Density-matrix bounds for HSiO⁻ as O–Si–H bends, (6e, 6o)

The model geometry is Cs, with these bond lengths in Å: Si–O 1.58; Si–H 1.65. Angle: H–Si–O 107°. From there the angle O–Si–H is set to θ = 90°, 105°, 120°, 135°, 150°, 165° and 180°. At each point H is the Coulomb Hamiltonian of 6 electrons in the 6 natural orbitals of a ¹A′ CASSCF/cc-pVDZ solution, with 9 inner orbitals (8 a′, 1 a″) kept full. This finite model is defined by its integrals in double precision, and its lower bounds say nothing about the continuum.

Orbitals at 105° (Cs labels; main atomic weights):
1 (a′): σ(Si–H); H 1s 44%, Si 3p 35%
2 (a′): σ(Si–O); O 2p 59%, H 1s 19%
3 (a″): π(Si–O); O 2p 74%, Si 3p 25%
4 (a″): π*(Si–O); Si 3p 62%, O 2p 24%, non-valence 14%
5 (a′): σ*(Si–O, Si–H); Si 3p 37%, Si 3s 19%, H 1s 17%, non-valence 11%
6 (a′): σ*(Si–O, Si–H); Si 3p 46%, H 1s 17%, non-valence 29%

E(θ) is H's lowest singlet eigenvalue, in millihartree (mEh) from −364.340 hartree. The correlation energy will mean its depth below the restricted Hartree–Fock solution of H that is reached from Φ, the closed-shell determinant of these orbitals with most weight in that state. How do the lower bounds hold up along this path, and do MP2 or coupled cluster fall below them?

Energy bounds are rounded outwards (lower ones down, upper ones up), and MP2, CCSD and CCSD(T) energies towards E. The bounds' gaps, and the percentages that follow, come from the printed numbers.

⟨H⟩ is linear in the one- and two-electron density matrices (the moments), so its minimum under conditions that every state obeys is a lower bound, here certified in interval arithmetic. The minimizing moments are called the optimum. With annihilators a, occupations n = a†a and their total N, ⟨B†B⟩ ≥ 0 for any linear combination B of monomials aa (D), a†a† (Q) or a†a (G). For aaa (T1) or a†aa (T2), the three-electron terms cancel in ⟨B†B + BB†⟩ ≥ 0. The moments are spin-invariant, and obey the sum rules ⟨X(N − 6)⟩ = ⟨XS_z⟩ = 0 for X = 1 or a†a.

Full CI gives the trial state Ψ (¹A′), which is numerically exact, so the gaps below are the lower bounds' own slack.
θ | natural occupations | weight of Φ | correlation energy | E ≤
90° | 1.98 1.97 1.94 0.06 0.03 0.02 | 0.95 | 82.1 | −71.462
105° | 1.98 1.97 1.94 0.06 0.03 0.02 | 0.95 | 80.1 | −80.435
120° | 1.98 1.97 1.95 0.05 0.04 0.01 | 0.95 | 81.4 | −74.983
135° | 1.98 1.96 1.95 0.05 0.05 0.01 | 0.94 | 84.7 | −56.264
150° | 1.97 1.96 1.94 0.06 0.06 0.02 | 0.94 | 89.1 | −25.878
165° | 1.97 1.95 1.94 0.07 0.06 0.02 | 0.93 | 94.0 | 13.819
180° | 1.98 1.94 1.94 0.06 0.06 0.02 | 0.93 | 93.5 | 45.948

Lower bounds, with each gap as a share of the correlation energy:
θ | DQ | DQG | DQG+T1 | DQG+T1+T2
90° | −238.0 (203%) | −73.59 (2.6%) | −72.473 (1.2%) | −71.608 (0.18%)
105° | −242.1 (202%) | −82.63 (2.7%) | −81.492 (1.3%) | −80.584 (0.19%)
120° | −245.9 (210%) | −77.58 (3.2%) | −76.267 (1.6%) | −75.201 (0.27%)
135° | −240.7 (218%) | −59.16 (3.4%) | −57.767 (1.8%) | −56.567 (0.36%)
150° | −224.7 (223%) | −29.10 (3.6%) | −27.642 (2.0%) | −26.298 (0.47%)
165° | −201 (229%) | 10.29 (3.8%) | 11.72 (2.2%) | 13.218 (0.64%)
180° | −196 (259%) | 42.31 (3.9%) | 43.55 (2.6%) | 45.010 (1.0%)
mean seconds | 0.03 | 0.05 | 0.09 | 0.4

Next is the DQG optimum, uncertified. An eigenvalue is the least value of a condition's mean square over B with coefficients of norm 1 (– if above −10⁻⁵).
θ | DQG gap | largest difference from Ψ's occupations | T1 eigenvalue | T2 eigenvalue | gap closed by T1
90° | 2.128 | 0.0047 | −0.0026 | −0.0038 | 52%
105° | 2.195 | 0.0047 | −0.0029 | −0.0054 | 52%
120° | 2.597 | 0.0053 | −0.0040 | −0.0070 | 51%
135° | 2.896 | 0.0058 | −0.0048 | −0.0077 | 48%
150° | 3.222 | 0.0062 | −0.0050 | −0.0084 | 45%
165° | 3.529 | 0.0066 | −0.0054 | −0.0093 | 41%
180° | 3.638 | 0.0069 | −0.0052 | −0.010 | 34%

At 105°, Ψ has the leading weights |222000⟩ 0.949, |220200⟩ 0.021, |211110⟩ 0.0083 (digits are occupations of that point's natural orbitals, in order). The DQG optimum violates T2, for example on orbitals 2 [σ(Si–O)], 3 [π(Si–O)], 4 [π*(Si–O)] and 5 [σ*(Si–O, Si–H)]. Take B₁ = a†₃↓a₃↑a₂↑ and B₂ = a†₅↓a₄↑a₃↑ (braces are anticommutators).
rounded mean of | Ψ | DQG
{B₁†, B₁} = n₂↑n₃↑(1−n₃↓) + (1−n₂↑)(1−n₃↑)n₃↓ = n₃↓ + n₂↑n₃↑ − n₂↑n₃↓ − n₃↑n₃↓ | 0.0046 | 0.0049
{B₂†, B₂} = n₃↑n₄↑(1−n₅↓) + (1−n₃↑)(1−n₄↑)n₅↓ | 0.0004 | −0.0002
{B₁†, B₂} = −[n₃↑ + (1−n₃↑)]a†₂↑a†₅↓a₄↑a₃↓ = −a†₂↑a†₅↓a₄↑a₃↓ | −0.0010 | −0.0018
The last column's −0.0002 for B₂ is already impossible, and the cross term makes it worse. For B = B₁ + 2B₂, ⟨B†B + BB†⟩ = 0.0049 − 4×0.0002 − 4×0.0018 = −0.0031, against 0.0022 in Ψ. Alone, this 2×2 block gives E ≥ −82.61, closing 0.9% of the gap.

That optimum also violates T1, for example on orbitals 2 [σ(Si–O)], 3 [π(Si–O)], 4 [π*(Si–O)] and 5 [σ*(Si–O, Si–H)]. Take B₁ = a₅↑a₄↑a₂↓ and B₂ = a₄↓a₄↑a₃↑.
rounded mean of | Ψ | DQG
{B₁†, B₁} = n₂↓n₄↑n₅↑ + (1−n₂↓)(1−n₄↑)(1−n₅↑) = 1 − n₂↓ − n₄↑ − n₅↑ + n₂↓n₄↑ + n₂↓n₅↑ + n₄↑n₅↑ | 0.0063 | 0.0084
{B₂†, B₂} = n₃↑n₄↑n₄↓ + (1−n₃↑)(1−n₄↑)(1−n₄↓) | 0.0004 | −0.0002
{B₁†, B₂} = [n₄↑ + (1−n₄↑)]a†₂↓a†₅↑a₄↓a₃↑ = a†₂↓a†₅↑a₄↓a₃↑ | 0.0010 | 0.0018
The last column's −0.0002 for B₂ is already impossible, and the cross term makes it worse. For B = B₁ − 3B₂, ⟨B†B + BB†⟩ = 0.0084 − 9×0.0002 − 6×0.0018 = −0.0042, against 0.0039 in Ψ. Alone, this 2×2 block gains next to nothing.

At 180°, where the DQG gap is largest in mEh, Ψ has the leading weights |222000⟩ 0.931, |211110⟩ 0.025, |202200⟩ 0.017. The DQG optimum violates T2, for example on orbitals 1 [σ(Si–H)], 2, 3 [π(Si–O)] and 4, 5 [π*(Si–O)]. Take B₁ = a†₁↓a₅↑a₄↑ and B₂ = a†₁↓a₃↑a₂↑.
rounded mean of | Ψ | DQG
{B₁†, B₁} = (1−n₁↓)n₄↑n₅↑ + n₁↓(1−n₄↑)(1−n₅↑) = n₁↓ − n₁↓n₄↑ − n₁↓n₅↑ + n₄↑n₅↑ | 0.935 | 0.943
{B₂†, B₂} = (1−n₁↓)n₂↑n₃↑ + n₁↓(1−n₂↑)(1−n₃↑) | 0.013 | 0.001
{B₁†, B₂} = [(1−n₁↓) + n₁↓]a†₄↑a†₅↑a₃↑a₂↑ = a†₄↑a†₅↑a₃↑a₂↑ | −0.063 | −0.069
In the last column the cross term's size exceeds the Cauchy–Schwarz limit √(0.943×0.001) = 0.031. For B = B₁ + 9B₂, ⟨B†B + BB†⟩ = 0.943 + 81×0.001 − 18×0.069 = −0.218, against 0.854 in Ψ. Alone, this 2×2 block gives E ≥ 42.33, closing 0.5% of the gap.

That optimum also violates T1, for example on orbitals 1 [σ(Si–H)], 2 [π(Si–O)] and 4 [π*(Si–O)]. Take B₁ = a₂↓a₂↑a₁↑ and B₂ = a₄↓a₄↑a₁↑.
rounded mean of | Ψ | DQG
{B₁†, B₁} = n₁↑n₂↑n₂↓ + (1−n₁↑)(1−n₂↑)(1−n₂↓) = 1 − n₁↑ − n₂↑ − n₂↓ + n₁↑n₂↑ + n₁↑n₂↓ + n₂↑n₂↓ | 0.9483 | 0.9559
{B₂†, B₂} = n₁↑n₄↑n₄↓ + (1−n₁↑)(1−n₄↑)(1−n₄↓) | 0.0264 | 0.0177
{B₁†, B₂} = [n₁↑ + (1−n₁↑)]a†₂↑a†₂↓a₄↓a₄↑ = a†₂↑a†₂↓a₄↓a₄↑ | −0.1313 | −0.1400
In the last column the cross term's size exceeds the Cauchy–Schwarz limit √(0.9559×0.0177) = 0.1301. For B = B₁ + 6B₂, ⟨B†B + BB†⟩ = 0.9559 + 36×0.0177 − 12×0.1400 = −0.0869, against 0.3231 in Ψ. Alone, this 2×2 block gains next to nothing.

MP2, CCSD (iterated from the CISD amplitudes) and CCSD(T) are floating-point values for the same H, on the restricted Hartree–Fock solution that Φ relaxes to.
θ | HOMO–LUMO gap (hartree) | MP2 | CCSD | CCSD(T)
90° | 0.72 | −56.0 | −70.97 | −71.16
105° | 0.75 | −65.3 | −79.91 | −80.14
120° | 0.78 | −60.0 | −74.22 | −74.63
135° | 0.78 | −41.0 | −55.26 | −55.84
150° | 0.73 | −10.2 | −24.57 | −25.37
165° | 0.65 | 29.5 | 15.50 | 14.44
180° | 0.62 | 57.1 | 47.80 | 46.68
All the values shown lie above the upper bounds, and so above E.

One point's lower bound and another's upper bound enclose E(180°) − E(105°), which the trial energies put at 126.383.
conditions | at least | at most | width over that
DQG | 42.31 − (−80.435) = 122.745 | 45.948 − (−82.63) = 128.578 | 4.6%
DQG+T1 | 43.55 − (−80.435) = 123.985 | 45.948 − (−81.492) = 127.44 | 2.7%
DQG+T1+T2 | 45.010 − (−80.435) = 125.445 | 45.948 − (−80.584) = 126.532 | 0.86%
DQG proves that 105° is the lowest of these points in this orbital space, whereas DQ cannot rule out 90°, 120°, 135°, 150°, 165° or 180°.